Delsarte–Yudin and Cohn–Woo three-point bounds for 69 particles on the sphere S⁷ with the Gaussian core exp(−2r²)

N = 69 classical particles lie on the unit sphere in ℝ⁸, and r is the chord between two. The energy E sums exp(−2r²) over all 2346 pairs, and E₀ is its minimum.

Bounds are rounded outwards (lower ones down, upper ones up). The percentages that pairs and triples leave or close come from the printed bounds, and shares of the slack are rounded so that they add up.

With t = x·y = 1 − r²/2, a pair has f(t) = exp(4t − 4). The zonal polynomials of S⁷ are P₁ = t, P₂ = (8t² − 1)/7, P₃ = (10t³ − 3t)/7, P₄ = (40t⁴ − 20t² + 1)/21, P₅ = (56t⁵ − 40t³ + 5t)/21, … By the addition theorem, each structure factor S_k = 1 + (2/69) Σ_pairs P_k(t) is a sum of squares. For h = Σ c_k P_k,
E = 2380.5 c₀ − 34.5 h(1) + Σ_pairs (f − h) + 34.5 Σ_(k≥1) c_k S_k,
so E₀ ≥ 2380.5 c₀ − 34.5 h(1) if h ≤ f and c₁, c₂, … ≥ 0.

Where should h touch f? The uniform moments are ⟨t^j⟩ = 0, 1/8, 0, 3/80, 0, … If S₁ to S_m vanished, a particle's 68 partners would have Σ t^j = 69⟨t^j⟩ − 1 = −1, 61/8, −1, 127/80, −1, … up to j = m. Rule m, the Gauss or Radau quadrature for these sums, puts w partners at each root t of a polynomial. As f's derivatives are nonnegative, its Hermite interpolant there is an h ≤ f. Each has c_k ≥ 0, and proves E₀ ≥ 34.5 Σ w f. The last column is the rule's own 1 + Σ w P_(m+1)(t), which no real configuration can make negative. All entries are calculated from the unrounded t and w.
m | polynomial | t (w) | f(t) | lower bound | S_(m+1)
1 | 68t + 1 | −0.015 (68) | 0.01727 | 40.5 | −8.7
2 | (t + 1)(536t − 53) | −1 (7.03), 0.099 (60.97) | 0.0003355, 0.02720 | 57.3 | −8.5
3 | 480t² + 56t − 53 | −0.396 (29.6), 0.279 (38.4) | 0.003762, 0.05592 | 77.91 | −1.2
4 | (t + 1)(530t² + 6t − 53) | −1 (0.92), −0.322 (33.08), 0.311 (34.01) | 0.0003355, 0.005053, 0.06345 | 80.221 | 0.18
At m = 5, 250t³ + 280t² − 19t − 28 has a root outside (−1, 1). Rule 4 has S₆ = 3.5, S₇ = 0.013, S₈ = 1.0, S₉ = 0.12, S₁₀ = 2.2, and nothing negative up to k = 18, so by duality those degrees add nothing.

For an explicit h of degree 4, round the nodes to −1, −0.3, −0.3, 0.3, 0.3 (doubled where h is tangent). Calculated unrounded and shown to 6 decimals, f's divided differences are
order 0: 0.000335, 0.005517, 0.005517, 0.06081, 0.06081
order 1: 0.007402, 0.022066, 0.092156, 0.24324
order 2: 0.02095, 0.116816, 0.251807
order 3: 0.073743, 0.224986
order 4: 0.11634
h = 0.000335 + 0.007402(t + 1) + 0.02095(t + 1)(t + 0.3) + 0.073743(t + 1)(t + 0.3)² + 0.11634(t + 1)(t + 0.3)²(t − 0.3)
= 0.017518 + 0.071907t + 0.16337t² + 0.224986t³ + 0.11634t⁴
= 0.042302 + 0.139403 P₁ + 0.193848 P₂ + 0.15749 P₃ + 0.061079 P₄.
Here f − h = (t + 1)(t + 0.3)²(t − 0.3)² f⁽⁵⁾(ξ)/120 ≥ 0, h(1) = 0.59412 and E₀ ≥ 80.20.

Could real particles follow rule 4? Call its shells A, B, C. The polynomials ℓ_a = Σ ℓ_ak P_k that are 1 on shell a and 0 on the others are 0.0281 + 0.0127 P₁ + 0.9846 P₂, 0.4328 − 1.6073 P₁ − 2.04 P₂, 0.5391 + 1.5945 P₁ + 1.0554 P₂. Sums of their products would be uniform averages, so a pair in shell c, at t, would carry 69 Σ ℓ_ak ℓ_bk P_k(t)/n_k − ℓ_a(1)δ_bc − ℓ_b(1)δ_ac triangles with the other sides a and b, where n_k = 1, 8, 35 counts harmonics. The table uses the unrounded t and ℓ, and takes each triangle on one of its sides.
ab on c | Gram determinant | count
AA on A | −4 | −0.087
AB on A | −1.748 | 0.271
AC on A | −0.475 | −0.269
BB on A | −0.415 | −1.154
BC on A | −0.0001 | 33.958
CC on A | −0.386 | 0.32
BB on B | 0.622 | 11.978
BC on B | 0.761 | 20.129
CC on B | 0.641 | 12.94
CC on C | 0.77 | 20.416
The count is negative for AA on A, AC on A and BB on A. The count is positive, although a negative determinant forbids the triangle, for AB on A, BC on A and CC on A.

For three distinct particles x, y, z let u = x·y, v = x·z, p = y·z − uv and q = (1 − u²)(1 − v²). The zonal polynomials of the azimuths about x become Q₀ = 1, Q₁ = p, Q₂ = (7p² − q)/6, Q₃ = (3p³ − pq)/2, Q₄ = (33p⁴ − 18p²q + q²)/16, Q₅ = (143p⁵ − 110p³q + 15pq²)/48, … Averaged over triples, M_k[i, j] = 67⟨u^i v^j Q_k⟩ + ⟨u^(i+j) (1 − u²)^k⟩ is positive semidefinite, by the same addition theorem, and the Gram determinant requires q ≥ p². A semidefinite program adds this up to total degree D, and interval arithmetic verifies its bound.
D | moments | nearest shells t (w) with w > 0.06, uncertified | lower bound | seconds
8 | 40 | −1 (0.9), −0.32 (33.1), 0.31 (34) | 80.240 | 1.4
10 | 66 | −1 (0.8), −0.89 (0.2), −0.32 (31.5), −0.22 (1.7), 0.31 (33.8) | 80.286 | 0.8
12 | 101 | …, −0.71 (0.2), −0.53 (0.7), −0.31 (32.4), 0.17 (0.6), 0.31 (33.3) | 80.313 | 1.9
14 | 146 | −1 (0.9), −0.59 (0.6), −0.32 (32.6), 0.14 (0.8), 0.31 (33.1) | 80.331 | 5.0
16 | 203 | −1 (0.9), −0.59 (0.6), −0.32 (32.7), 0.2 (1.2), 0.31 (32.6) | 80.334 | 16

The best of 1000 numerical descents has, numerically, 11 kinds of site, with t from −0.999 to 0.449. Its verified energy gives 80.334 ≤ E₀ ≤ 80.791. Random positions average 107.55, so the correlation energy (the amount that the upper bound saves) is 26.76. Pairs alone leave 2.1% of the correlation energy. Triples close 3.3% of that at D = 8, 11.4% at D = 10, 16.1% at D = 12, 19.3% at D = 14 and 19.8% at D = 16, leaving 1.7%.

At D = 12 the gain over pairs (uncertified) falls to 25% without M₁, 44% without M₂ and 24% without M₃. It stays above 95% without any one of q ≥ p², M₀, M₄ and M₅. These tests don't cover the other constraints. At D = 16, S₁ to S₆ are 0, 0.00049, 0, 0.024, 0.21, 3.4 in the relaxed optimum (where 0 means under 10⁻⁴) and 5.7×10⁻⁶, 0.0028, 0.014, 0.12, 0.16, 3.3 in the trial. On the trial, the certificate's slack comes from M₃ (38%), penalized triangles (27%), M₂ (24%), M₄ (6%) and smaller terms (5%).